Three-index conditions on a few orbitals: the aniline radical cation (C₆H₇N⁺), (7e, 7o)

The model geometry is planar C2v, with these bond lengths in Å: C1–N 1.33; C1–C2, C1–C6 1.43; C2–C3, C5–C6 1.37; C3–C4, C4–C5 1.40; N–H1, N–H2 1.01; C2–H3, C6–H7 1.08; C3–H4, C5–H6 1.08; C4–H5 1.08. Angles: C2–C1–N 120°, C3–C2–C1 120°, H1–N–C1 121°, H3–C2–C1 119°, H4–C3–C2 120°. H is the Coulomb Hamiltonian of 7 electrons in the 7 natural orbitals of a ²B₁ CASSCF/6-31G solution, with 21 inner orbitals (13 a₁, 8 b₂) kept full. This finite model is defined by its integrals in double precision, and its lower bounds say nothing about the continuum.

Orbitals (C2v labels; main atomic weights):
1 (b₁): π(C–N, C–C); N 2p 36%, C1 2p 35%
2 (b₁): π(C3–C4, C4–C5); C3/C5 2p 39%, C4 2p 26%, N 2p 24%
3 (a₂): π(C2–C3, C5–C6); C2/C6 2p 53%, C3/C5 2p 47%
4 (b₁): mixed π; C2/C6 2p 32%, C4 2p 31%, N 2p 25%
5 (a₂): π*(C2–C3, C5–C6); C3/C5 2p 53%, C2/C6 2p 47%
6 (b₁): π*(C–N, C–C); C4 2p 35%, C3/C5 2p 34%
7 (b₁): π*(C–N, C–C); C2/C6 2p 36%, C1 2p 31%, C3/C5 2p 18%

The determinant Φ with occupations |2221000⟩ and unpaired spins up lies at −285.3760 hartree. E is H's lowest doublet eigenvalue, in millihartree (mEh) from there, and −E will be called the correlation energy. On which orbitals must T1 and T2′ be imposed to mend the DQG lower bound?

Energy bounds are rounded outwards (lower ones down, upper ones up). The gaps and percentages that follow come from the printed numbers.

⟨H⟩ is linear in the one- and two-electron density matrices (the moments), so its minimum under conditions that every state obeys is a lower bound, here certified in interval arithmetic. The minimizing moments are called the optimum. With annihilators a, occupations n = a†a and their total N, ⟨B†B⟩ ≥ 0 for any linear combination B of monomials aa (D), a†a† (Q) or a†a (G). For aaa (T1) or a†aa (T2), the three-electron terms cancel in ⟨B†B + BB†⟩ ≥ 0. T2′ is ⟨B†B + CC†⟩ ≥ 0, where C is of type a†aa and B adds single annihilators to it. With S_z = S = 1/2, the sum rules are ⟨X(N↑ − 4)⟩ = ⟨X(N↓ − 3)⟩ = ⟨XS₊⟩ = 0 for X = 1 or a†a.

Full CI (404 ²B₁ functions) gives a state Ψ with the leading weights |2221000⟩ 0.864, |2121010⟩ 0.025, |2211100⟩ 0.020, |2201200⟩ 0.018, |2111110⟩ 0.0089, |2021020⟩ 0.0056 and occupations 1.961, 1.924, 1.893, 1.009, 0.103, 0.073, 0.037. Ψ proves E ≤ −89.871 and is numerically exact, so a lower bound's gap to that is its own slack. DQG gives E ≥ −103.08 in 0.4 s, a gap of 13.209 mEh, or 15% of the correlation energy.

Restricted to k orbitals, T1 and T2′ are matrices with one row for each operator, or C(2k,3) + 2k C(2k,2) + 2k rows. The DQG optimum, with (uncertified) occupations 1.954, 1.916, 1.867, 1.018, 0.117, 0.083, 0.045, violates them by over 10⁻⁵ on 1 of the 21 pairs, 20 of the 35 triples and 35 of the 35 quadruples of orbitals. An eigenvalue is the least value of a condition's mean square over B with coefficients of norm 1. Each line below adds the conditions on one of the most violated sets to DQG, or on all sets of a size at once, as separate matrices.
orbitals | rows | lowest eigenvalue | E ≥ | DQG gap closed
{1,7} | 32 | −0.0012 | −103.08 | 0%
{1,3,7} | 116 | −0.0058 | −103.00 | 0.6%
{3,6,7} | 116 | −0.0056 | −103.02 | 0.5%
{3,4,6} | 116 | −0.0041 | −103.07 | 0.1%
{3,4,5,6} | 288 | −0.013 | −102.75 | 2.5%
{3,4,5,7} | 288 | −0.012 | −102.86 | 1.7%
{2,4,6,7} | 288 | −0.010 | −102.39 | 5.2%
{2,3,4,6} | 288 | −0.0093 | −102.76 | 2.4%
all pairs | 672 | – | −103.08 | 0%
all triples | 4060 | – | −102.84 | 1.8%

Now grow the best of those quadruples, 2 [π(C3–C4, C4–C5)], 4 [mixed π] and 6, 7 [π*(C–N, C–C)], by adding each time the orbital that exposes the lowest eigenvalue. The DQG optimum violates T1 on the set. Take B₁ = a₇↑a₆↓a₂↓, B₂ = a₆↓a₄↓a₂↑ and B₃ = a₆↑a₄↓a₂↓ (braces are anticommutators).
rounded mean of | Ψ | DQG
{B₁†, B₁} = n₂↓n₆↓n₇↑ + (1−n₂↓)(1−n₆↓)(1−n₇↑) = 1 − n₂↓ − n₆↓ − n₇↑ + n₂↓n₆↓ + n₂↓n₇↑ + n₆↓n₇↑ | 0.0331 | 0.0272
{B₂†, B₂} = n₂↑n₄↓n₆↓ + (1−n₂↑)(1−n₄↓)(1−n₆↓) | 0.0125 | 0.0102
{B₃†, B₃} = n₂↓n₄↓n₆↑ + (1−n₂↓)(1−n₄↓)(1−n₆↑) | 0.0159 | 0.0033
{B₁†, B₂} = −[n₆↓ + (1−n₆↓)]a†₂↓a†₇↑a₄↓a₂↑ = −a†₂↓a†₇↑a₄↓a₂↑ | 0.0035 | 0.0064
{B₁†, B₃} = [n₂↓ + (1−n₂↓)]a†₆↓a†₇↑a₆↑a₄↓ = a†₆↓a†₇↑a₆↑a₄↓ | −0.0057 | −0.0087
{B₂†, B₃} = [n₄↓ + (1−n₄↓)]a†₂↑a†₆↓a₆↑a₂↓ = a†₂↑a†₆↓a₆↑a₂↓ | 0.0053 | 0.0064
For B = B₁ − B₂ + 2B₃, the last column gives ⟨B†B + BB†⟩ = 0.0272 + 0.0102 + 4×0.0033 − 2×0.0064 − 4×0.0087 − 4×0.0064 = −0.0226, against 0.0582 in Ψ.
The DQG optimum violates T2′ on the set. Take B₁ = a†₇↑a₄↑a₂↓, B₂ = n₆↑a₆↓, B₃ = a†₇↑a₆↑a₄↓ and B₄ = a†₂↑a₆↑a₂↓, with {B₁†, B₂} = 0.
rounded mean of | Ψ | DQG
{B₁†, B₁} = n₂↓n₄↑(1−n₇↑) + (1−n₂↓)(1−n₄↑)n₇↑ = n₇↑ + n₂↓n₄↑ − n₂↓n₇↑ − n₄↑n₇↑ | 0.9143 | 0.9252
{B₂†, B₂} = n₆↑n₆↓ + n₆↑(1−n₆↓) | 0.0468 | 0.0525
{B₃†, B₃} = n₄↓n₆↑(1−n₇↑) + (1−n₄↓)(1−n₆↑)n₇↑ | 0.0334 | 0.0239
{B₄†, B₄} = (1−n₂↑)n₂↓n₆↑ + n₂↑(1−n₂↓)(1−n₆↑) | 0.0247 | 0.0166
{B₁†, B₃} = [(1−n₇↑) + n₇↑]a†₂↓a†₄↑a₆↑a₄↓ = a†₂↓a†₄↑a₆↑a₄↓ | −0.1255 | −0.1426
{B₁†, B₄} = [n₂↓ + (1−n₂↓)]a†₂↑a†₄↑a₇↑a₆↑ = a†₂↑a†₄↑a₇↑a₆↑ | 0.0139 | 0.0162
{B₂†, B₃} = −a†₇↑a₆↑a₄↓a†₆↑a†₆↓a₆↑ = −a†₆↓a†₇↑a₆↑a₄↓ | 0.0057 | 0.0087
{B₂†, B₄} = −a†₂↑a₆↑a₂↓a†₆↑a†₆↓a₆↑ = a†₂↑a†₆↓a₆↑a₂↓ | 0.0053 | 0.0064
{B₃†, B₄} = [n₆↑ + (1−n₆↑)]a†₂↑a†₄↓a₇↑a₂↓ = a†₂↑a†₄↓a₇↑a₂↓ | −0.0035 | −0.0064
For B = B₁ − B₂ + 6B₃ + 2B₄, the last column gives ⟨B†B + BB†⟩ = 0.9252 + 0.0525 + 36×0.0239 + 4×0.0166 − 12×0.1426 + 4×0.0162 − 12×0.0087 − 4×0.0064 − 24×0.0064 = −0.0255, against 0.6383 in Ψ. With 288 rows on {2,4,6,7} (0.6 s), E ≥ −102.39: 5.2% of the DQG gap is closed.

Adding orbital 1, 3 or 5 would expose an eigenvalue of −0.014, −0.0097 or −0.012, so 1 [π(C–N, C–C)] is next. The previous optimum violates T1 on the enlarged set. Take B₁ = a₇↑a₆↑a₄↓, B₂ = a₇↑a₄↑a₂↓, B₃ = a₆↑a₄↑a₁↓ and B₄ = a₇↑a₄↑a₁↓.
rounded mean of | Ψ | optimum
{B₁†, B₁} = n₄↓n₆↑n₇↑ + (1−n₄↓)(1−n₆↑)(1−n₇↑) = 1 − n₄↓ − n₆↑ − n₇↑ + n₄↓n₆↑ + n₄↓n₇↑ + n₆↑n₇↑ | 0.9099 | 0.9116
{B₂†, B₂} = n₂↓n₄↑n₇↑ + (1−n₂↓)(1−n₄↑)(1−n₇↑) | 0.0316 | 0.0265
{B₃†, B₃} = n₁↓n₄↑n₆↑ + (1−n₁↓)(1−n₄↑)(1−n₆↑) | 0.0226 | 0.0150
{B₄†, B₄} = n₁↓n₄↑n₇↑ + (1−n₁↓)(1−n₄↑)(1−n₇↑) | 0.0114 | 0.0052
{B₁†, B₂} = [n₇↑ + (1−n₇↑)]a†₄↓a†₆↑a₄↑a₂↓ = a†₄↓a†₆↑a₄↑a₂↓ | −0.1255 | −0.1391
{B₁†, B₃} = −[n₆↑ + (1−n₆↑)]a†₄↓a†₇↑a₄↑a₁↓ = −a†₄↓a†₇↑a₄↑a₁↓ | −0.0566 | −0.0492
{B₁†, B₄} = [n₇↑ + (1−n₇↑)]a†₄↓a†₆↑a₄↑a₁↓ = a†₄↓a†₆↑a₄↑a₁↓ | 0.0136 | 0.0181
{B₂†, B₃} = [n₄↑ + (1−n₄↑)]a†₂↓a†₇↑a₆↑a₁↓ = a†₂↓a†₇↑a₆↑a₁↓ | 0.0138 | 0.0109
{B₂†, B₄} = [n₄↑n₇↑ − (1−n₄↑)(1−n₇↑)]a†₂↓a₁↓ = −(1 − n₄↑ − n₇↑)a†₂↓a₁↓ | 0.0001 | 0.0021
{B₃†, B₄} = [n₁↓n₄↑ − (1−n₁↓)(1−n₄↑)]a†₆↑a₇↑ = −(1 − n₁↓ − n₄↑)a†₆↑a₇↑ | −0.0050 | −0.0058
For B = B₁ + 6B₂ − 4B₃ − 7B₄, the last column gives ⟨B†B + BB†⟩ = 0.9116 + 36×0.0265 + 16×0.0150 + 49×0.0052 − 12×0.1391 + 8×0.0492 − 14×0.0181 − 48×0.0109 − 84×0.0021 − 56×0.0058 = −0.1930, against 0.7733 in Ψ.
The previous optimum violates T2′ on the enlarged set. Take B₁ = n₁↑a₇↓, B₂ = n₁↓a₇↓, B₃ = n₇↑a₇↓ and B₄ = a†₁↑a₇↑a₁↓.
rounded mean of | Ψ | optimum
{B₁†, B₁} = n₁↑n₇↓ + n₁↑(1−n₇↓) = n₁↑ | 0.98361 | 0.98130
{B₂†, B₂} = n₁↓n₇↓ + n₁↓(1−n₇↓) | 0.97769 | 0.97280
{B₃†, B₃} = n₇↑n₇↓ + n₇↑(1−n₇↓) | 0.02287 | 0.02689
{B₄†, B₄} = (1−n₁↑)n₁↓n₇↑ + n₁↑(1−n₁↓)(1−n₇↑) | 0.01029 | 0.00557
{B₁†, B₂} = n₁↑n₁↓n₇↓ + n₁↑n₁↓(1−n₇↓) = n₁↑n₁↓ | 0.96922 | 0.96700
{B₁†, B₃} = n₁↑n₇↑n₇↓ + n₁↑n₇↑(1−n₇↓) = n₁↑n₇↑ | 0.01604 | 0.01580
{B₁†, B₄} = −a†₁↑a†₇↓a₁↑a†₁↑a₇↑a₁↓ = −a†₁↑a†₇↓a₇↑a₁↓ | −0.00206 | −0.00412
{B₂†, B₃} = n₁↓n₇↑n₇↓ + n₁↓n₇↑(1−n₇↓) = n₁↓n₇↑ | 0.01194 | 0.00706
{B₂†, B₄} = −a†₁↑a₇↑a₁↓a†₁↓a†₇↓a₁↓ = a†₁↑a†₇↓a₇↑a₁↓ | 0.00206 | 0.00412
{B₃†, B₄} = −a†₁↑a₇↑a₁↓a†₇↑a†₇↓a₇↑ = a†₁↑a†₇↓a₇↑a₁↓ | 0.00206 | 0.00412
For B = 3B₁ − 3B₂ − 2B₃ + 5B₄, the last column gives ⟨B†B + BB†⟩ = 9×0.98130 + 9×0.97280 + 4×0.02689 + 25×0.00557 − 18×0.96700 − 12×0.01580 − 30×0.00412 + 12×0.00706 − 30×0.00412 − 20×0.00412 = −0.00677, against 0.34047 in Ψ. With 580 rows on {1,2,4,6,7} (1.4 s), E ≥ −99.07: 30% of the DQG gap is closed.

Adding orbital 3 or 5 would expose an eigenvalue of −0.0095 or −0.011, so 5 [π*(C2–C3, C5–C6)] is next. The previous optimum violates T2′ on the enlarged set. Take B₁ = a†₅↑a₇↓a₄↓, B₂ = a†₇↑a₇↓a₅↓ and B₃ = a†₇↑a₅↓a₄↓.
rounded mean of | Ψ | optimum
{B₁†, B₁} = n₄↓(1−n₅↑)n₇↓ + (1−n₄↓)n₅↑(1−n₇↓) = n₅↑ − n₄↓n₅↑ + n₄↓n₇↓ − n₅↑n₇↓ | 0.0363 | 0.0266
{B₂†, B₂} = n₅↓(1−n₇↑)n₇↓ + (1−n₅↓)n₇↑(1−n₇↓) | 0.0140 | 0.0095
{B₃†, B₃} = n₄↓n₅↓(1−n₇↑) + (1−n₄↓)(1−n₅↓)n₇↑ | 0.0105 | 0.0020
{B₁†, B₂} = [n₇↓ + (1−n₇↓)]a†₄↓a†₇↑a₅↓a₅↑ = a†₄↓a†₇↑a₅↓a₅↑ | −0.0082 | −0.0110
{B₁†, B₃} = −[n₄↓ + (1−n₄↓)]a†₇↑a†₇↓a₅↓a₅↑ = −a†₇↑a†₇↓a₅↓a₅↑ | −0.0064 | −0.0073
{B₂†, B₃} = −[n₅↓(1−n₇↑) − (1−n₅↓)n₇↑]a†₇↓a₄↓ = −(n₅↓ − n₇↑)a†₇↓a₄↓ | 0.0002 | −0.0015
For B = B₁ + B₂ + 2B₃, the last column gives ⟨B†B + BB†⟩ = 0.0266 + 0.0095 + 4×0.0020 − 2×0.0110 − 4×0.0073 − 4×0.0015 = −0.0131, against 0.0511 in Ψ. With 1,024 rows on {1,2,4,5,6,7} (2.2 s), E ≥ −96.99: 46% of the DQG gap is closed.

Orbital 3 [π(C2–C3, C5–C6)] comes last. The previous optimum violates T1 on the enlarged set. Take B₁ = a₇↑a₆↑a₄↑, B₂ = a₆↑a₅↑a₃↑ and B₃ = a₇↑a₅↑a₃↑.
rounded mean of | Ψ | optimum
{B₁†, B₁} = n₄↑n₆↑n₇↑ + (1−n₄↑)(1−n₆↑)(1−n₇↑) = 1 − n₄↑ − n₆↑ − n₇↑ + n₄↑n₆↑ + n₄↑n₇↑ + n₆↑n₇↑ | 0.0168 | 0.0177
{B₂†, B₂} = n₃↑n₅↑n₆↑ + (1−n₃↑)(1−n₅↑)(1−n₆↑) | 0.0070 | 0.0034
{B₃†, B₃} = n₃↑n₅↑n₇↑ + (1−n₃↑)(1−n₅↑)(1−n₇↑) | 0.0048 | 0.0024
{B₁†, B₂} = −[n₆↑ + (1−n₆↑)]a†₄↑a†₇↑a₅↑a₃↑ = −a†₄↑a†₇↑a₅↑a₃↑ | 0.0077 | 0.0094
{B₁†, B₃} = [n₇↑ + (1−n₇↑)]a†₄↑a†₆↑a₅↑a₃↑ = a†₄↑a†₆↑a₅↑a₃↑ | 0.0010 | −0.0035
{B₂†, B₃} = [n₃↑n₅↑ − (1−n₃↑)(1−n₅↑)]a†₆↑a₇↑ = −(1 − n₃↑ − n₅↑)a†₆↑a₇↑ | 0.0034 | 0.0041
For B = B₁ − B₂ + B₃, the last column gives ⟨B†B + BB†⟩ = 0.0177 + 0.0034 + 0.0024 − 2×0.0094 − 2×0.0035 − 2×0.0041 = −0.0105, against 0.0084 in Ψ.
The previous optimum violates T2′ on the enlarged set. Take B₁ = a†₂↓a₆↑a₄↑, B₂ = a†₂↓a₇↑a₄↑, B₃ = a†₃↓a₆↑a₃↑ and B₄ = a†₂↓a₅↑a₃↑, with {B₂†, B₃} = 0.
rounded mean of | Ψ | optimum
{B₁†, B₁} = (1−n₂↓)n₄↑n₆↑ + n₂↓(1−n₄↑)(1−n₆↑) = n₂↓ − n₂↓n₄↑ − n₂↓n₆↑ + n₄↑n₆↑ | 0.0316 | 0.0345
{B₂†, B₂} = (1−n₂↓)n₄↑n₇↑ + n₂↓(1−n₄↑)(1−n₇↑) | 0.0237 | 0.0275
{B₃†, B₃} = n₃↑(1−n₃↓)n₆↑ + (1−n₃↑)n₃↓(1−n₆↑) | 0.0161 | 0.0127
{B₄†, B₄} = (1−n₂↓)n₃↑n₅↑ + n₂↓(1−n₃↑)(1−n₅↑) | 0.0101 | 0.0055
{B₁†, B₂} = [(1−n₂↓)n₄↑ − n₂↓(1−n₄↑)]a†₆↑a₇↑ = −(n₂↓ − n₄↑)a†₆↑a₇↑ | −0.0030 | −0.0043
{B₁†, B₃} = −[n₆↑ + (1−n₆↑)]a†₃↓a†₄↑a₃↑a₂↓ = −a†₃↓a†₄↑a₃↑a₂↓ | 0.0075 | 0.0086
{B₁†, B₄} = [(1−n₂↓) + n₂↓]a†₄↑a†₆↑a₅↑a₃↑ = a†₄↑a†₆↑a₅↑a₃↑ | 0.0010 | −0.0035
{B₂†, B₄} = [(1−n₂↓) + n₂↓]a†₄↑a†₇↑a₅↑a₃↑ = a†₄↑a†₇↑a₅↑a₃↑ | −0.0077 | −0.0094
{B₃†, B₄} = −[n₃↑ + (1−n₃↑)]a†₂↓a†₆↑a₅↑a₃↓ = −a†₂↓a†₆↑a₅↑a₃↓ | 0.0040 | 0.0054
For B = B₁ + B₂ − 2B₃ + 3B₄, the last column gives ⟨B†B + BB†⟩ = 0.0345 + 0.0275 + 4×0.0127 + 9×0.0055 − 2×0.0043 − 4×0.0086 − 6×0.0035 − 6×0.0094 − 12×0.0054 = −0.0229, against 0.0864 in Ψ. With 1,652 rows on {1,2,3,4,5,6,7} (6.0 s), E ≥ −90.317: 97% of the DQG gap is closed, and 0.446 mEh (0.50% of the correlation energy) is left.

Leaving one orbital out loses part of the full gain, from DQG to T1 and T2′ on all orbitals:
orbital | occupation in Ψ | E ≥ | share of the full gain lost
1 [π(C–N, C–C)] | 1.961 | −97.78 | 58%
2 [π(C3–C4, C4–C5)] | 1.924 | −98.33 | 63%
3 [π(C2–C3, C5–C6)] | 1.893 | −96.99 | 52%
4 [mixed π] | 1.009 | −99.61 | 73%
5 [π*(C2–C3, C5–C6)] | 0.103 | −96.90 | 52%
6 [π*(C–N, C–C)] | 0.073 | −98.56 | 65%
7 [π*(C–N, C–C)] | 0.037 | −98.90 | 67%